Bounding an observable with 2-RDM conditions: one C–N σ and one π bond and two lone pairs of cyanic acid with its C–N bond stretched to 1.95 Å

Cyanic acid (CHNO, SMILES OC#N), with its C–N bond stretched from 1.14 to 1.95 Å. It lies in the xy plane. We keep 8 electrons in 6 localized RHF/def2-SVP orbitals, and freeze the other 14. Filled in the mean field: 1 = s(N), 2 = σ(C–N), 3 = pz(N), 4 = π(C–N). Empty: 5 = π*(C–N), 6 = σ*(C–N).

H = Σ h_pq E_pq + ½ Σ (pq|rs)(E_pq E_rs − δ_qr E_ps), where E_pq = a_p†a_q + b_p†b_q, and a and b annihilate up and down electrons. Our bounds are for this finite model, defined by these rounded integrals, with h_pq = h_qp, (pq|rs) = (qp|rs) = (rs|pq) and all others zero. Repulsion integrals under 5 were replaced by their mean field. All energies are in millihartree.
h11 = −4190, h22 = −3368, h33 = −3680, h44 = −3199, h55 = −3119, h66 = −3780, h12 = −173, h14 = −9, h16 = 177, h24 = −27, h25 = −6, h26 = 288, h45 = 517, h56 = 5
(11|11) = 686, (11|22) = 333, (11|33) = 636, (11|44) = 452, (11|55) = 443, (11|66) = 655, (22|22) = 607, (22|33) = 339, (22|44) = 415, (22|55) = 449, (22|66) = 407, (33|33) = 641, (33|44) = 427, (33|55) = 419, (33|66) = 602, (44|44) = 421, (44|55) = 433, (44|66) = 459, (55|55) = 467, (55|66) = 459, (66|66) = 700
(12|12) = 14, (13|13) = 128, (14|14) = 67, (15|15) = 64, (16|16) = 123, (23|23) = 10, (24|24) = 49, (25|25) = 49, (26|26) = 72, (34|34) = 18, (35|35) = 16, (36|36) = 33, (45|45) = 176, (46|46) = 21, (56|56) = 24
(11|12) = 5, (11|16) = 15, (11|24) = 7, (11|26) = −108, (11|45) = −195, (11|56) = −6, (22|12) = 14, (22|16) = −64, (22|26) = 82, (22|45) = 98, (22|56) = 5, (33|12) = 12, (33|16) = −14, (33|24) = 7, (33|26) = −89, (33|45) = −161, (44|12) = 9, (44|16) = −31, (44|26) = −9, (44|45) = −37, (55|16) = −27, (55|26) = 10, (66|12) = 17, (66|16) = −28, (66|24) = 7, (66|26) = −96, (66|45) = −148, (66|46) = −5
(12|16) = −37, (12|26) = −7, (12|45) = −5, (13|23) = 8, (13|36) = −11, (14|15) = −64, (14|24) = 9, (14|46) = −8, (14|56) = 6, (15|24) = −12, (15|25) = −8, (15|56) = −6, (16|45) = −16, (23|36) = −11, (24|25) = 44, (24|45) = −6, (24|46) = 5, (24|56) = 24, (25|46) = 17, (25|56) = 15, (26|45) = 93, (34|35) = −15, (45|56) = 6, (46|56) = −11

We want two-sided bounds on A = E54², twice the amplitude for moving a pair from π(C–N) to π*(C–N), in the lowest singlet. Which conditions matter for it? The variational 2-RDM (two-electron reduced density matrix) lower bound, or bootstrap, is a semidefinite program. Its unknowns are the one- and two-body moments (expectation values), and it minimizes ⟨H⟩ under conditions that the true state meets. The moments that it finds, the minimizer, need not be those of any state. They can be taken real, and averaged over spin rotations and the changes of orbitals' signs that leave H unchanged. We start with the sum rules ⟨N⟩ = 8, ⟨E_pq N⟩ = 8⟨E_pq⟩ and ⟨S²⟩ = 0, and with ⟨O†O⟩ ≥ 0 for every O that removes two electrons (the P condition), adds two (Q) or moves one (G). To bound A, we minimize ⟨A⟩ or ⟨−A⟩ instead, with the ceiling ⟨H⟩ ≤ −16805.03, which is just above the energy of the trial state. At each step we try further conditions, going on to larger ones, up to a limit, if none gains much. We shortlist them by their results, and from that list keep the cheapest that narrows the range at least half as much as the best. Tables also give the gain in the energy bound.

For orbital 1, say, α1 = a1†a1, β1 = b1†b1, α1′ = 1 − α1, n1 = E11, m1 = 2 − n1, S1 is its spin, and z1 and s1 project on zero and single occupation. A configuration lists the number of electrons in each orbital. We compare with a trial state, here the lowest singlet eigenvector, at −16805.041. Its main configurations, with their weights rounded down, are 222200 80.3%, 222020 13.1%, 212111 2.4%, 222110 1.0%, 212201 0.87%, 022202 0.59%. Numbers are computed in floating point unless they are called proved. Proved bounds are rounded outwards. Unproved energies and gains can be off by 1 in their last digit, as we round them so that they add up. Working uses the printed numbers, an expectation value given without working uses the unrounded moments, and a 0 may be a small number rounded.

The trial state has ⟨A⟩ = −0.6613. Adding λA to H, made Hermitian, would change its energy by λ⟨A⟩ − ½χλ² to second order, with χ = 2.99 per hartree. So actual states with a small extra energy g can shift ⟨A⟩ by about √(2χg). P, Q and G bound the energy by −16814.468, which is g = 9.438 below the ceiling, and that suggests a range of ±0.2376. Diagonalizing H + λA for all λ shows that actual singlet states within that g shift it by −0.2008 and +0.2679 at most.

Step 1. The range is −0.8517 to −0.3784, a width of 0.4733. We always look at the end that is further from the trial state's value. Here that is the upper end, the minimizer of ⟨−A⟩. We show a few of the moments, rounded, in units of 10⁻⁴. We mostly pick ones that differ a lot from the trial state's, or that A or a test below depends on.
moment | meaning | trial state | minimizer
m3 | holes in pz(N) | 119 | 850
m4 | holes in π(C–N) | 3061 | 1986
z4 | π(C–N) empty | 1352 | 487
S2·S6 | spin correlation of σ(C–N) and σ*(C–N) | −183 | −395
E54 | an electron from π(C–N) to π*(C–N) | 970 | 1065
E54² | a pair from π(C–N) to π*(C–N) | −6613 | −3784
E54n5 | an electron from π(C–N) to π*(C–N), times electrons in π*(C–N) | −509 | −984
Against the trial state, the minimizer changes the terms of H that move no electrons by +19.34. Among the others, it saves most on moving an electron from π(C–N) to π*(C–N) (−27.78), then two electrons from σ(C–N) and π(C–N) to π*(C–N) and σ*(C–N) (−25.11).
With K = n5 + n6 electrons excited, ⟨K(K − 1)⟩/⟨K⟩ would be 1 for double excitations alone. It is 1.02 in the trial state and 1.25 in the minimizer, whose excitations come in larger bunches.

In the first two steps we search separately for broken equations ⟨[H, E_pq]⟩ = 0, and may reserve a numbered test for one of them, even if other kinds of test promise more. To find the other numbered tests, we scan thousands of simple inequalities at the minimizer, and pick a few that it breaks, favouring short ones with a large estimated gain. For contrast, we sometimes add one that it meets.

(1) An eigenstate's energy doesn't change to first order when π*(C–N) is rotated into π(C–N), so ⟨[H, E45]⟩ = 0. We write out the commutator's largest terms, with the moments as plain numbers, and add the others last.
⟨[H, E45]⟩ = ⟨−331 E62 − 483 E54 + 285 n6 + 318 E54n5 − 307 m3 + 153.5 m3n5 + 364 E54m4 + …⟩ = −331(−0.1668) − 483(0.1065) + 285(0.111) + 318(−0.0984) − 307(0.085) + 153.5(0.129) + 364(−0.0538) + 7.68 ≈ −14.08, which is impossible.

(2) X = β3′ + α5 − α3′ − α4′ takes integer values, so X(X − 1) ≥ 0.
⟨½X(X − 1)⟩ = ⟨α3′ + α4′ − α3′β3′ + α3′α4′ − β3′α4′ − α3′α5 + β3′α5 − α4′α5⟩ = 425 + 993 − 146 + 27 − 195 − 414 + 231 − 967 = −46, which is impossible. The trial state gives 27.3.

Erdahl's T2 condition is ⟨O†O + OO†⟩ ≥ 0 for any sum O of products of a creator followed by two annihilators. The three-body terms cancel.
(3) This tests the spins and occupations of σ(C–N), π(C–N) and σ*(C–N) with the T2 operators u = b2†a2a4, v = b6†a4a6 and w = b6†a5a6, writing (u,v) for ⟨u†v + vu†⟩.
(u,u) = ⟨α2β2′α4 + α2′β2α4′⟩ = ⟨β2′ − α2′β2′ + α2′α4′ − β2′α4′⟩ = 410 − 88 + 59 − 233 = 148
(v,v) = ⟨α4α6β6′ + α4′α6′β6⟩ = ⟨α6 − α4′α6 + α4′β6 − α6β6⟩ = 555 − 160 + 246 − 292 = 349
(w,w) = ⟨α5α6β6′ + α5′α6′β6⟩ = ⟨β6 + α5α6 − α5β6 − α6β6⟩ = 555 + 252 − 356 − 292 = 159
(u,v) = ⟨a2†b6†b2a6⟩ = 264
(u,w) = 0
(v,w) = ⟨a5†a4α6 − a5†a4β6⟩ = 71 − 142 = −71
For O = 6u − 4v − w, (O,O) = 36(148) + 16(349) + 159 − 48(264) − 12(0) + 8(−71) = −2169, which is impossible. The trial state gives 551.

T1 is like T2, but for products of three annihilators. Braces limit O to some orbitals. Three sets in braces give the orbitals for each of O's three factors. We can ask that a few orbitals have a positive reduced density matrix, with only the electron numbers and spins that the other orbitals can complete. Its higher moments are new unknowns, shared with any other condition on those orbitals. The Brillouin conditions are ⟨[H, E_pq]⟩ = 0, which holds in any eigenstate.
A condition's cost is its number of Lagrange multipliers: one for an equation or inequality, and r(r + 1)/2 for each spin block with r rows, which makes 2034 for P, Q and G.
To search for good orbitals for a type of condition, we estimate the gains of many choices for the end that we look at, solve with up to three of the most promising, and list the best for that end. Other candidates may just take the orbitals of a numbered test. In all we solve with 14 conditions, and list 9.
condition | cost | energy gain | least ⟨A⟩ | greatest ⟨A⟩ | width
(1) alone | 1 | 0.000 | −0.8486 | −0.3810 | 0.4676
(2) alone | 1 | 0.000 | −0.8517 | −0.3818 | 0.4699
Brillouin conditions | 15 | 0.000 | −0.8480 | −0.3818 | 0.4662
T1 on {3,4,5} | 37 | 0.000 | −0.8517 | −0.3801 | 0.4716
density matrix of {2,4,5} | 91 | 1.316 | −0.8345 | −0.4028 | 0.4317
density matrix of {3,4,5} | 91 | 0.209 | −0.8512 | −0.3902 | 0.4610
T2 on {2,6}†{2,6}{4,5} | 172 | 0.688 | −0.8469 | −0.3937 | 0.4532
T2 on {2,5,6}†{2}{4,5,6} | 216 | 0.573 | −0.8479 | −0.3907 | 0.4572
T1 on {2,4,5,6} | 220 | 0.871 | −0.8401 | −0.3901 | 0.4500
The Brillouin conditions close 0% of the energy gap, and 2% of the range. We keep the density matrix of {2,4,5}.

Step 2. We look at the upper end, the minimizer of ⟨−A⟩.
moment | meaning | trial state | minimizer
S1·S3 | spin correlation of s(N) and pz(N) | 0 | 30
S3·S5 | spin correlation of pz(N) and π*(C–N) | 0 | −303
E31² | a pair from s(N) to pz(N) | 140 | 221
E54² | a pair from π(C–N) to π*(C–N) | −6613 | −4028
E62E54 | electrons from σ(C–N) to σ*(C–N) and from π(C–N) to π*(C–N) | −2431 | −3840
⟨K(K − 1)⟩/⟨K⟩ is 1.19, against 1.02 in the trial state.

(4) An orbital that is empty or doubly occupied acts as a spin ½ (Anderson's pseudospin), which adding a pair flips. W = ¼[(n1 − 1)(n3 − 1) + (E13² + E31²)] is a product of the pseudospins of s(N) and pz(N). It is ¼ or −¾ if neither is singly occupied, and otherwise 0. So W ≤ ¼(1 − s3).
⟨¼(1 − s3) − W⟩ = ⟨¼ m1 + ½ z3 − ¼ m1m3 − ½ E31²⟩ = ¼(255) + ½(112) − ¼(121) − ½(221) = −21, which is impossible. The trial state gives 7.3.

(5) Let T = S1 + S2 + S6, the spin of s(N), σ(C–N) and σ*(C–N), and X = s2 − s1 − s6. If just 2 is singly occupied, X = 1 and a spin is left over, so T² ≥ ¾. Otherwise X ≤ 0. So T² ≥ ¾X.
⟨T² − ¾X⟩ = ⟨(3/2) s1 + (3/2) s6 + 2 S1·S2 + 2 S1·S6 + 2 S2·S6⟩ = (3/2)(34) + (3/2)(559) + 2(−12) + 2(−7) + 2(−388) = 75.5, so it holds. The trial state gives 152.

(6) The spin of pz(N) can couple to s(N) only while that holds one electron, and S1·S3 is −¾ in a singlet and ¼ in a triplet. So S1·S3 ≤ ¼ s1.
⟨¼ s1 − S1·S3⟩ = ¼(34) − 30 = −21.5, which is impossible. The trial state gives 5.2.

T2′ extends T2 by letting each of its two squares add its own single annihilators, on any of the same orbitals, to O. Doublet or quartet limits O to that spin.
We solve with 28 conditions, and list 10. From a long list like this one we also drop some at random, but never the best of all for that end.
condition | cost | energy gain | least ⟨A⟩ | greatest ⟨A⟩ | width
(4) alone | 1 | 0.000 | −0.8345 | −0.4052 | 0.4293
density matrix of {1,3} | 15 | 0.000 | −0.8345 | −0.4066 | 0.4279
Brillouin conditions | 15 | 0.021 | −0.8315 | −0.4057 | 0.4258
(6) for every choice of orbitals | 30 | 0.087 | −0.8331 | −0.4066 | 0.4265
(4) for every choice of orbitals | 30 | 0.268 | −0.8277 | −0.4060 | 0.4217
T1 on {1,2,4,5} | 220 | 0.171 | −0.8333 | −0.4058 | 0.4275
quartet T2 on {2,4,5,6} | 300 | 1.166 | −0.8239 | −0.4237 | 0.4002
T2′ on {1,2,4,6}†{2,5}{5,6} | 819 | 0.423 | −0.8326 | −0.4207 | 0.4119
T2 on {1,2,3}†{4,5}{1,2,3,6} | 1476 | 1.245 | −0.8193 | −0.4293 | 0.3900
all of T1 | 2695 | 1.696 | −0.8193 | −0.4399 | 0.3794
We keep quartet T2 on {2,4,5,6}.

Step 3. We look at the upper end, the minimizer of ⟨−A⟩.
moment | meaning | trial state | minimizer
m4 | holes in π(C–N) | 3061 | 1983
m1m2 | holes in s(N) times holes in σ(C–N) | 16 | 136
S1·S3 | spin correlation of s(N) and pz(N) | 0 | 31
E54² | a pair from π(C–N) to π*(C–N) | −6613 | −4237
E62E54 | electrons from σ(C–N) to σ*(C–N) and from π(C–N) to π*(C–N) | −2431 | −3761

(7) W = ¼[(n1 − 1)(n2 − 1) + (E12² + E21²)] is a product of the pseudospins of s(N) and σ(C–N). It is ¼ or −¾ if neither is singly occupied, and otherwise 0. So W ≤ ¼(1 − s2).
⟨¼(1 − s2) − W⟩ = ⟨¼ m1 + ½ z2 − ¼ m1m2 − ½ E21²⟩ = ¼(263) + ½(73) − ¼(136) − ½(165) = −14.25, which is impossible. The trial state gives 7.7.

(8) W = S1·S2 − 3 S1·S3 vanishes unless s(N) has an unpaired electron. If only orbital 2 has one too, W ≥ −¾, and if only 3 has, W ≥ −¾. If both have, W is −½ in the quartet and ½ ± ½√13 in the doublets. So, rounding down, W ≥ −(11/8) s1.
⟨(11/8) s1 + S1·S2 − 3 S1·S3⟩ = (11/8)(40) + (−16) − 3(31) = −54, which is impossible. The trial state gives 20.3.

We solve with 12 conditions, and list 9.
condition | cost | energy gain | least ⟨A⟩ | greatest ⟨A⟩ | width
(8) alone | 1 | 0.000 | −0.8239 | −0.4258 | 0.3981
(7) alone | 1 | 0.219 | −0.8191 | −0.4249 | 0.3942
Brillouin conditions | 15 | 0.048 | −0.8210 | −0.4271 | 0.3939
(7) for every choice of orbitals | 30 | 0.238 | −0.8175 | −0.4267 | 0.3908
density matrix of {1,2,3} | 91 | 0.472 | −0.8154 | −0.4344 | 0.3810
quartet T1 | 210 | 0.000 | −0.8239 | −0.4237 | 0.4002
density matrices of {1,2,3}, {1,2,5} and {3,4,5} | 273 | 0.985 | −0.8101 | −0.4432 | 0.3669
quartet T2 on {1,4,6}†{1,4,5,6}{2,4,5,6} | 465 | 1.457 | −0.8066 | −0.4494 | 0.3572
density matrix of {2,4,5,6} | 507 | 4.473 | −0.7680 | −0.5194 | 0.2486
We keep the density matrix of {2,4,5,6}.

Step 4. We look at the upper end, the minimizer of ⟨−A⟩.
moment | meaning | trial state | minimizer
m4 | holes in π(C–N) | 3061 | 2236
m4n5 | holes in π(C–N) times electrons in π*(C–N) | 5747 | 3958
S3·S5 | spin correlation of pz(N) and π*(C–N) | 0 | −105
E54² | a pair from π(C–N) to π*(C–N) | −6613 | −5194
E62E54 | electrons from σ(C–N) to σ*(C–N) and from π(C–N) to π*(C–N) | −2431 | −3078

(9) W = 2 S3·S5 + S3·S4 vanishes unless pz(N) has an unpaired electron. If only orbital 5 has one too, W ≥ −3/2, and if only 4 has, W ≥ −¾. If both have, W is ¾ in the quartet and −¾ ± ½√3 in the doublets. So, rounding down, W ≥ −(13/8) s3.
⟨(13/8) s3 + 2 S3·S5 + S3·S4⟩ = (13/8)(124) + 2(−105) + (−17) = −25.5, which is impossible. The trial state gives 0.

(10) This tests the amplitude for moving an electron from π(C–N) to π*(C–N) with the T2 operators u = b3†a3a5 and v = b3†a3a4.
(u,u) = ⟨α3β3′α5 + α3′β3α5′⟩ = ⟨α3′ − α3′β3′ − α3′α5 + β3′α5⟩ = 134 − 72 − 92 + 23 = −7, which is already impossible
(v,v) = ⟨α3β3′α4 + α3′β3α4′⟩ = ⟨β3′ − α3′β3′ + α3′α4′ − β3′α4′⟩ = 134 − 72 + 1 − 12 = 51
(u,v) = ⟨−a5†a4α3′ + a5†a4β3′⟩ = −(−2) + (−30) = −28
For O = 3u + v, (O,O) = 9(−7) + 51 + 6(−28) = −180, which is impossible. The trial state gives 0.

A triangle inequality says that the probabilities of an occupation pattern on three spin orbitals and of its opposite have a nonnegative sum. The stability condition is ⟨[O†, [H, O]]⟩ ≥ 0 for every combination O of the E_pq, which keeps N and S and so can't lower the energy.
We solve with 14 conditions, and list 10.
condition | cost | energy gain | least ⟨A⟩ | greatest ⟨A⟩ | width
Brillouin conditions | 15 | 0.072 | −0.7657 | −0.5249 | 0.2408
density matrix of {3,4,5} | 91 | 0.064 | −0.7668 | −0.5240 | 0.2428
(10) for every choice of orbitals | 120 | 0.002 | −0.7680 | −0.5221 | 0.2459
(9) for every choice of orbitals | 120 | 0.007 | −0.7680 | −0.5206 | 0.2474
T1 on {1,2,4,5} | 220 | 0.067 | −0.7656 | −0.5217 | 0.2439
all triangle inequalities | 440 | 0.011 | −0.7680 | −0.5199 | 0.2481
density matrix of {1,2,4,5} | 507 | 1.162 | −0.7381 | −0.5578 | 0.1803
stability condition | 666 | 0.000 | −0.7680 | −0.5194 | 0.2486
T2′ on {1,3,6}†{1,3}{4,5} | 673 | 0.218 | −0.7633 | −0.5279 | 0.2354
T2 on {1,3}†{1,3,6}{4,5,6} | 731 | 0.276 | −0.7615 | −0.5285 | 0.2330
We keep the density matrix of {1,2,4,5}.

For comparison, we add whole conditions to P, Q and G in place of ours.
condition | cost | energy gap | width | width with the Brillouin conditions too
all of T1 | 2695 | 6.647 | 0.3932 | 0.3877
all of T2′ | 30201 | 0.457 | 0.1075 | 0.1062

For the conditions that we kept, the Lagrange multipliers write A and −A as constants plus terms with nonnegative expectation values (sum-of-squares certificates, too long to print). Rounding them and the trial state, checking in exact arithmetic and rounding the result outwards proves −0.7382 ≤ ⟨A⟩ ≤ −0.5577.